Barta and Temple with polynomials for a quadratic-plus-quartic potential in a box

(a) A particle in the interval |x| < 1, with ψ = 0 on the boundary, has H = −d²/dx² + V with V = 4x⁴ − 12x² (ħ²/2m = 1). E₀ is its lowest energy. Enclose E₀.
(b) As in (a), with V = 8x⁴ − 12x².
(c) As in (a), with V = 12x⁴ − 12x².

Bounds are rounded outwards (lower ones down, upper ones up), the second level without V is rounded down, and energy variances are rounded up. Gaps and percentages come from the rounded numbers as printed.

(a) The ground state has no node, so work among even states. By symmetry all formulas are written for x > 0.

If ψ > 0 inside, Barta's inequality gives E₀ ≥ inf U, where U = Hψ/ψ.

For ψ = (1 − x²)(1 + x²/2) = 1 − x²/2 − x⁴/2, Hψ = 1 − 6x² + 10x⁴ + 4x⁶ − 2x⁸, and
  (1 − x)(1 + x)(2 + x²)(U − 1/6) = 5/3 − 71x²/6 + 121x⁴/6 + 8x⁶ − 4x⁸ = (x² − 1/4)²[x²(6 − 4x²) + 269/12] + (x² − 1/2)² + 1/64 ≥ 0
so E₀ ≥ 1/6 > 0.166.

Without V the second level of this sector is 9π²/4 > 22. As
  V + 8 = 8 − 12x² + 4x⁴ = (1 − x²)(8 − 4x²) ≥ 0
H's second level is E₁ ≥ 22 − 8 = 14 = ρ. If E₁ ≥ ρ, then (H − E₀)(H − ρ) ≥ 0, so a state of mean energy η < ρ and variance σ² gives Temple's bounds η − σ²/(ρ − η) ≤ E₀ ≤ η.

For ψ = 1 − x², (H − 1)ψ = 1 − 11x² + 16x⁴ − 4x⁶. Averaging over the normalized measure, ⟨xⁿ⟩ = 1/(n + 1). Then
  ‖ψ‖² = ⟨1 − 2x² + x⁴⟩ = 1 − 2/3 + 1/5 = 8/15
  (ψ, (H − 1)ψ) = ⟨1 − 12x² + 27x⁴ − 20x⁶ + 4x⁸⟩ = 1 − 4 + 27/5 − 20/7 + 4/9 = −4/315
  ‖(H − 1)ψ‖² = ⟨1 − 22x² + 153x⁴ − 360x⁶ + 344x⁸ − 128x¹⁰ + 16x¹²⟩ = 1 − 22/3 + 153/5 − 360/7 + 344/9 − 128/11 + 16/13 = 29492/45045
so η = 1 + (−4/315)/(8/15) = 41/42 and σ² = (29492/45045)/(8/15) − (1/42)² < 1.23. Thus E₀ ≥ 41/42 − 1.23/(14 − 41/42) > 0.881.

So 0.881 ≤ E₀ ≤ 0.977, a gap of 3.7% of the kinetic energy (2.61). Numerically (uncertified) E₀ ≈ 0.9327. On the same scale the lower bounds 0.166 and 0.881 miss it by 29% and 2.0%, and the upper by 1.7%.

(b) For ψ = (1 − x²)(1 + x²/2) = 1 − x²/2 − x⁴/2, Hψ = 1 − 6x² + 14x⁴ + 2x⁶ − 4x⁸, and
  (1 − x)(1 + x)(2 + x²)(U − 2/5) = 6/5 − 58x²/5 + 142x⁴/5 + 4x⁶ − 8x⁸ = (x² − 1/5)²[(1 − x²)(36/5 + 8x²) + 546/25] + (24/625 − 2x²/125) ≥ 0
so E₀ ≥ 2/5 = 0.4.

For ψ = (1 − x²)(1 + x²/2 − 3x⁴/8) = 1 − x²/2 − 7x⁴/8 + 3x⁶/8, Hψ = 1 − 3x²/2 + 11x⁴/4 + 13x⁶/2 − 23x⁸/2 + 3x¹⁰, and
  (1 − x)(1 + x)(8 + 4x² − 3x⁴)(U − 11/12) = 2/3 − 25x²/3 + 341x⁴/12 + 197x⁶/4 − 92x⁸ + 24x¹⁰ = (x² − 1/8)²[(1 − x²)[x²(62 − 24x²) + 277/8] + 95/48] + 97/1024 + 599x²/1536 ≥ 0
so E₀ ≥ 11/12 > 0.916.

As
  V + 9/2 = 9/2 − 12x² + 8x⁴ = 8(x² − 3/4)² ≥ 0
H's second level is E₁ ≥ 22 − 9/2 > 17 = ρ.

For ψ = 1 − x², (H − 1)ψ = 1 − 11x² + 20x⁴ − 8x⁶. Averaging over the normalized measure, ⟨xⁿ⟩ = 1/(n + 1). Then
  ‖ψ‖² = ⟨1 − 2x² + x⁴⟩ = 1 − 2/3 + 1/5 = 8/15
  (ψ, (H − 1)ψ) = ⟨1 − 12x² + 31x⁴ − 28x⁶ + 8x⁸⟩ = 1 − 4 + 31/5 − 4 + 8/9 = 4/45
  ‖(H − 1)ψ‖² = ⟨1 − 22x² + 161x⁴ − 456x⁶ + 576x⁸ − 320x¹⁰ + 64x¹²⟩ = 1 − 22/3 + 161/5 − 456/7 + 64 − 320/11 + 64/13 = 8348/15015
so η = 1 + (4/45)/(8/15) = 7/6 and σ² = (8348/15015)/(8/15) − (1/6)² < 1.02. Thus E₀ ≥ 7/6 − 1.02/(17 − 7/6) = 15707/14250 > 1.102.

So 1.102 ≤ E₀ ≤ 1.167, a gap of 2.5% of the kinetic energy (2.56). Numerically (uncertified) E₀ ≈ 1.1451. On the same scale the lower bounds 0.400, 0.916 and 1.102 miss it by 29%, 8.9% and 1.7%, and the upper by 0.86%.

(c) For ψ = (1 − x²)(1 + x²/2) = 1 − x²/2 − x⁴/2, Hψ = 1 − 6x² + 18x⁴ − 6x⁸, and
  (1 − x)(1 + x)(2 + x²)(U − 1/2) = 1 − 23x²/2 + 73x⁴/2 − 12x⁸ = (x² − 1/6)²[(1 − x²)(16 + 12x²) + 39/2] + 1/72 + 4x²/9 ≥ 0
so E₀ ≥ 1/2 = 0.5.

For ψ = (1 − x²)(1 + x²/4 − x⁴/4) = 1 − 3x²/4 − x⁴/2 + x⁶/4, Hψ = 3/2 − 6x² + 27x⁴/2 − 3x⁶ − 9x⁸ + 3x¹⁰, and
  (4 + x² − x⁴)(U − 24/25) = 54/25 − 474x²/25 + 924x⁴/25 + 24x⁶ − 12x⁸ = (x² − 1/5)²[x²(96/5 − 12x²) + 837/100] + (147/4)(x² − 39/175)² ≥ 0
so E₀ ≥ 24/25 = 0.96.

As
  V + 3 = 3 − 12x² + 12x⁴ = 12(x² − 1/2)² ≥ 0
H's second level is E₁ ≥ 22 − 3 = 19 = ρ.

For ψ = 1 − 5x²/8 − 3x⁴/4 + 3x⁶/8, (H − 1)ψ = 1/4 − 19x²/8 + 9x⁴ + 9x⁶/8 − 27x⁸/2 + 9x¹⁰/2. Averaging over the normalized measure, ⟨xⁿ⟩ = 1/(n + 1). Then
  ‖ψ‖² = ⟨1 − 5x²/4 − 71x⁴/64 + 27x⁶/16 + 3x⁸/32 − 9x¹⁰/16 + 9x¹²/64⟩ = 1 − 5/12 − 71/320 + 27/112 + 1/96 − 9/176 + 9/832 = 2866/5005
  (ψ, (H − 1)ψ) = ⟨1/4 − 81x²/32 + 659x⁴/64 − 21x⁶/8 − 699x⁸/32 + 495x¹⁰/32 + 495x¹²/64 − 135x¹⁴/16 + 27x¹⁶/16⟩ = 1/4 − 27/32 + 659/320 − 3/8 − 233/96 + 45/32 + 495/832 − 9/16 + 27/272 = 668/3315
  ‖(H − 1)ψ‖² = ⟨1/16 − 19x²/16 + 649x⁴/64 − 675x⁶/16 + 2205x⁸/32 + 693x¹⁰/8 − 16839x¹²/64 + 405x¹⁴/8 + 1539x¹⁶/8 − 243x¹⁸/2 + 81x²⁰/4⟩ = 1/16 − 19/48 + 649/320 − 675/112 + 245/32 + 63/8 − 16839/832 + 27/8 + 1539/136 − 243/38 + 27/28 = 13907/62985
so η = 1 + (668/3315)/(2866/5005) = 98801/73083 and σ² = (13907/62985)/(2866/5005) − (25718/73083)² < 0.262. Thus E₀ ≥ 98801/73083 − 0.262/(19 − 98801/73083) > 1.3370.

So 1.3370 ≤ E₀ ≤ 1.3520, a gap of 0.60% of the kinetic energy (2.52). Numerically (uncertified) E₀ ≈ 1.34452. On the same scale the lower bounds 0.5000, 0.9600 and 1.3370 miss it by 34%, 15% and 0.30%, and the upper by 0.30%.